Charge transfer with four strictly correlated electrons on 7 sites of a square lattice

A finite lattice model has four electrons, at most one per site. The sites are A (1,0), B (0,1), C (1,1), D (3,1), E (1,2), F (2,2), G (3,2):

    A
  B C   D
    E F G

The gate-screened pair energy 100(1/r − 1/√(r² + 4)) is rounded to w = 55, 30, 15, 11, 6, 6, 5 at squared distances r² = 1, 2, 4, 5, 8, 9, 10. For 0 ≤ x ≤ 0.65 the mean occupations are ρ = A 1 − x, B 0.4, C 0.6, D 0.4, E 0.25 + x, F 0.35 + x, G 1 − x. A plan is a mixture of configurations (lists of occupied sites) with these means, and V(x) is the least mean repulsion of any plan.

The pair energies are
   B  C  D  E  F  G
A 30 55 11 15 11  6
B    55  6 30 11  5
C       15 55 30 11
D          11 30 55
E             55 15
F                55

Lower bounds. For a potential u on the sites, let c be the least of repulsion minus summed u over the 35 configurations. Averaging over a plan gives V(x) ≥ c + Σ u_i ρ_i(x), a line of slope u_E + u_F − u_A − u_G. Each u below is optimal at the stated x, and a configuration that attains c is in brackets.
1. At x = 0, u = (6, 0, 50, 12, 10, 27, 31) has c = 99 − 45 = 54 (ABDF) and Σuρ = 83.75, so V ≥ 137.75.
2. At x = 0.65, u = (9, 20, 73, 0, 74, 76, 25) has c = 152 − 179 = −27 (ABEF) and Σuρ = 130.9 + 116x, so V ≥ 103.9 + 116x.
3. Lines 1 and 2 cross at x ≈ 0.29, where u = (1, 0, 56, 6, 41, 52, 26) has c = 101 − 68 = 33 (ABEG) and Σuρ = 91.45 + 66x, so V ≥ 124.45 + 66x.
4. Lines 1 and 3 cross at x ≈ 0.20, where u = (5, 0, 54, 12, 35, 48, 28) has c = 101 − 68 = 33 (ABEG) and Σuρ = 95.75 + 50x, so V ≥ 128.75 + 50x.
5. Lines 2 and 3 cross at x ≈ 0.41, where u = (12, 19, 75, 0, 72, 75, 24) has c = 152 − 178 = −26 (ABEF) and Σuρ = 132.85 + 111x, so V ≥ 106.85 + 111x.
6. Lines 1 and 4 cross at x = 0.18, where u = (5, 0, 54, 12, 15, 28, 28) has c = 101 − 48 = 53 (ABEG) and Σuρ = 83.75 + 10x, so V ≥ 136.75 + 10x.
7. Lines 3 and 4 cross at x ≈ 0.27, where u = (1, 0, 50, 12, 35, 52, 32) has c = 101 − 68 = 33 (ABEG) and Σuρ = 94.75 + 54x, so V ≥ 127.75 + 54x.
8. Lines 3 and 5 cross at x ≈ 0.39, where u = (0, 7, 63, 5, 56, 59, 25) has c = 101 − 88 = 13 (ABEG) and Σuρ = 102.25 + 90x, so V ≥ 115.25 + 90x.
9. Lines 2 and 5 cross at x = 0.59, where u = (12, 20, 76, 0, 74, 76, 25) has c = 152 − 182 = −30 (ABEF) and Σuρ = 135.7 + 113x, so V ≥ 105.7 + 113x.
10. Lines 1 and 6 cross at x = 0.1, where u = (6, 0, 53, 12, 13, 27, 28) has c = 99 − 45 = 54 (ABDF) and Σuρ = 83.3 + 6x, so V ≥ 137.3 + 6x.
11. Lines 6 and 10 cross at x ≈ 0.14, where u = (5, 0, 53, 12, 14, 28, 28) has c = 99 − 45 = 54 (ABDF) and Σuρ = 82.9 + 9x, so V ≥ 136.9 + 9x.

Upper bounds. At both ends, and wherever the highest line changes, a plan attains it:
x = 0: 0.4 ACDG + 0.25 ABEG + 0.2 ACFG + 0.15 ABFG costs 0.4·153 + 0.25·101 + 0.2·168 + 0.15·118 = 137.75.
Lines 1 and 10, x = 0.45/6 = 0.075: 0.35 ACFG + 0.25 ABEG + 0.175 ACDG + 0.075 ABDF + 0.075 ADEG + 0.075 BCDG costs 0.35·168 + 0.25·101 + 0.175·153 + 0.075·99 + 0.075·113 + 0.075·147 = 137.75.
Lines 10 and 11, x = 0.4/3 = 2/15: 0.35 ACFG + 0.25 ABEG + 2/15 ADEG + 2/15 BCDG + 7/60 ACDF + 1/60 ABDF costs 0.35·168 + 0.25·101 + (2/15)·113 + (2/15)·147 + (7/60)·152 + (1/60)·99 = 138.1.
Lines 11 and 6, x = 0.15: 0.35 ACFG + 0.25 ABEG + 0.15 ADEG + 0.1 ACDF + 0.1 BCDG + 0.05 BCDF costs 0.35·168 + 0.25·101 + 0.15·113 + 0.1·152 + 0.1·147 + 0.05·147 = 138.25.
Lines 6 and 4, x = 8/40 = 0.2: 0.35 ACFG + 0.25 ABEG + 0.15 ADEG + 0.15 BCDF + 0.05 ACDF + 0.05 CDEG costs 0.35·168 + 0.25·101 + 0.15·113 + 0.15·147 + 0.05·152 + 0.05·162 = 138.75.
Lines 4 and 7, x = 1/4 = 0.25: 0.35 ACFG + 0.25 ABEG + 0.15 BCDF + 0.1 ADEF + 0.1 CDEG + 0.05 ADEG costs 0.35·168 + 0.25·101 + 0.15·147 + 0.1·133 + 0.1·162 + 0.05·113 = 141.25.
Lines 7 and 3, x = 3.3/12 = 0.275: 0.325 ACFG + 0.25 ABEG + 0.15 ADEF + 0.125 BCDF + 0.125 CDEG + 0.025 BCFG costs 0.325·168 + 0.25·101 + 0.15·133 + 0.125·147 + 0.125·162 + 0.025·167 = 142.6.
Lines 3 and 8, x = 9.2/24 = 23/60: 11/30 ADEF + 0.35 BCFG + 13/60 ACEG + 1/30 ABEG + 1/60 BCDF + 1/60 CDEG costs (11/30)·133 + 0.35·167 + (13/60)·157 + (1/30)·101 + (1/60)·147 + (1/60)·162 = 149.75.
Lines 8 and 5, x = 8.4/21 = 0.4: 0.35 ADEF + 0.35 BCFG + 0.2 ACEG + 0.05 ABEG + 0.05 CDEF costs 0.35·133 + 0.35·167 + 0.2·157 + 0.05·101 + 0.05·196 = 151.25.
Lines 5 and 9, x = 1.15/2 = 0.575: 0.4 CDEF + 0.175 ABEF + 0.175 AEFG + 0.175 BCFG + 0.05 ABEG + 0.025 ACEG costs 0.4·196 + 0.175·152 + 0.175·157 + 0.175·167 + 0.05·101 + 0.025·157 = 170.675.
Lines 9 and 2, x = 1.8/3 = 0.6: 0.4 CDEF + 0.2 ABEF + 0.15 AEFG + 0.15 BCFG + 0.05 ABEG + 0.05 CEFG costs 0.4·196 + 0.2·152 + 0.15·157 + 0.15·167 + 0.05·101 + 0.05·221 = 173.5.
x = 0.65: 0.35 CDEF + 0.25 ABEF + 0.15 CEFG + 0.1 AEFG + 0.1 BCFG + 0.05 BDEF costs 0.35·196 + 0.25·152 + 0.15·221 + 0.1·157 + 0.1·167 + 0.05·143 = 179.3.
Mixing neighbouring plans attains it in between, so V is exact throughout. Its greatest sag below its end-to-end chord is 12.73, and relative to that the largest gap was 47% with 2 lines, 8.5% with 3, 7.0% with 4, 6.3% with 5, 1.5% with 6 or 7, 1.2% with 8 or 9 and 0.098% with 10.

At a kink two potentials are optimal, so their difference stops a combination of counts n from fluctuating:
x | slope | in every optimal plan
0.075 | 0 → 6 | n(CE) − n(G) = 0
2/15 | 6 → 9 | n(EF) − n(A) = 0
0.15 | 9 → 10 | n(CE) = 1
0.2 | 10 → 50 | n(EF) = 1
0.25 | 50 → 54 | n(FG) − n(AC) = 0
0.275 | 54 → 66 | n(CE) − n(DG) = 0
23/60 | 66 → 90 | 2n(E) + n(BCF) = 3
0.4 | 90 → 111 | 4n(EF) − 13n(G) − 17n(D) = −9, and also n(DG) = 1
0.575 | 111 → 113 | n(E) − n(AD) = 0
0.6 | 113 → 116 | n(AC) = 1
For any bias b between 10 and 50, V(x) − bx is least at x = 0.2.